A ±J spin glass on the triangular lattice, repeating every 16 sites

The infinite triangular lattice consists of the integer points (x, y), with metric R² = x² + xy + y². Spins σ = ±1 have H = −Σ J σσ′, with bonds on the pairs at R² = 1. The couplings have periods (4,0) and (0,4). Counting x from 0 along each row, the rows y = 0 to 3 of a cell are abcd, efgh, ijkl, mnop. Two letters name a bond, which may cross into the next cell. Unless listed, J = 1.

Sample 1: J = −1 on am, an, bo, cf, co, dh, dm, dp, ef, eh, ei, fg, fi, gh, ij, im, jm, lp, mn, no, op.
Sample 2: J = −1 on fj, ij, im, kl.
Sample 3: J = −1 on be, bf, cd, cf, cg, dp, fj, gk, ij, il, jk, jm, jn, lp, no.
Sample 4: J = −1 on ae, an, bc, be, cd, cf, co, dm, ef, el, fg, gj, hk, ij, im, ip, jn, kn, ko, mp, no.

Bound each sample's ground-state energy per cell, E₀, over all configurations of the infinite lattice.

Per cell, E = −S + 2W, where S is the sum of the strengths |J|, and W is that sum over the broken (positive) terms. A loop with a negative product of J is frustrated: it must break a bond. If such loops are weighted so that those through each term add to at most its strength, their total weight is at most W. Those tried here repeat no letter, and loops must close in the infinite lattice.

Sample 1 has S = 48. Its shortest candidates have 3 terms (abn, adh, aeh, amn, bcf, bef, cdp, efi, ehl, eil, fgj, ghk, ijm, ilp, imp, kno), and the best weights give W ≥ 11. Breaking ah, an, bf, cd, ei, fg, gh, hl, im, kn, lp in every cell would pay for these, but gives cgdp no break. Allowing up to 4, 5 terms (44, 98 candidates) gives 12, 13.
The certificate puts weight 1 on amn, adh, bcf, efi, ehl, fgj, ghk, ijm, ilp, cdmp, jkon, bnklo, cgdpo. So E₀ ≥ −48 + 2·13 = −22.
Setting σ = −1 only on c, g, i, m, p breaks an, bc, bo, cd, dg, dh, ef, eh, gj, gk, il, im, no, so W = 13 and E₀ = −22. The shortest loops proved 85% of W. A ground state can break terms with spare strength only at zero density, and here these are ab, ae, be.

Sample 2 has S = 48. Its shortest candidates have 3 terms (fgj, hkl, imp, klo), and the best weights give W ≥ 3. Breaking fg, im, kl in every cell would pay for these, but gives cfjg no break. Allowing up to 4 terms (14 candidates) gives 4.
The certificate puts weight 1 on hkl; 1/2 on cfjg, dmip, fgkj, fgji, ijmp, ilpm. So E₀ ≥ −48 + 2·4 = −40.
Setting σ = +1 on the whole cell breaks fj, ij, im, kl, so W = 4 and E₀ = −40. The shortest loops proved 75% of W.

Sample 3 has S = 48. Its shortest candidates have 3 terms (abe, bno, dmp, eil, fgj, ghk, kno, lop), and the best weights give W ≥ 7. Breaking ab, dm, ei, fg, gh, lo, no in every cell would pay for these, but gives aebn no break. Allowing up to 4, 5 terms (30, 86 candidates) gives 8, 9.
The certificate puts weight 1 on eil, fgj, ghk, kno, lop, aebn, adpm, abfeh, cdmip. So E₀ ≥ −48 + 2·9 = −30.
Setting σ = +1 only on b, c, j, o, p breaks ab, bn, gj, gk, il, ip, ko, lo, mp, so W = 9 and E₀ = −30. The shortest loops proved 78% of W. Strength is spare on bc, bo, cf, cg, co, dg, dh, fi, hl, ij, jk, jm, jn, kl, mn.

Sample 4 has S = 48. Its shortest candidates have 3 terms (abn, adm, aeh, amn, bno, cdg, cdp, cop, efi, ehl, eil, fij, ghk, gjk, hkl, ilp, imp, jmn, klo, kno), and the best weights give W ≥ 12. Breaking ae, am, bn, cd, co, fi, gk, hl, il, im, ko, mn in every cell would pay for these, but gives abeh no break. Allowing up to 4, 5 terms (44, 86 candidates) gives 12, 13.
The certificate puts weight 1 on aeh, abn, adm, eil, fij, gjk, hkl, imp, jmn, kno, bcplo, cgdpo, cdhgf. So E₀ ≥ −48 + 2·13 = −22.
Setting σ = +1 only on c, e, j, k, m breaks am, an, cg, cp, eh, ei, fg, fj, gk, ip, kl, mn, no, so W = 13 and E₀ = −22. The shortest loops proved 92% of W. Strength is spare on be, bf, ef.

All this took 0.3 s, with the cell's loops already listed.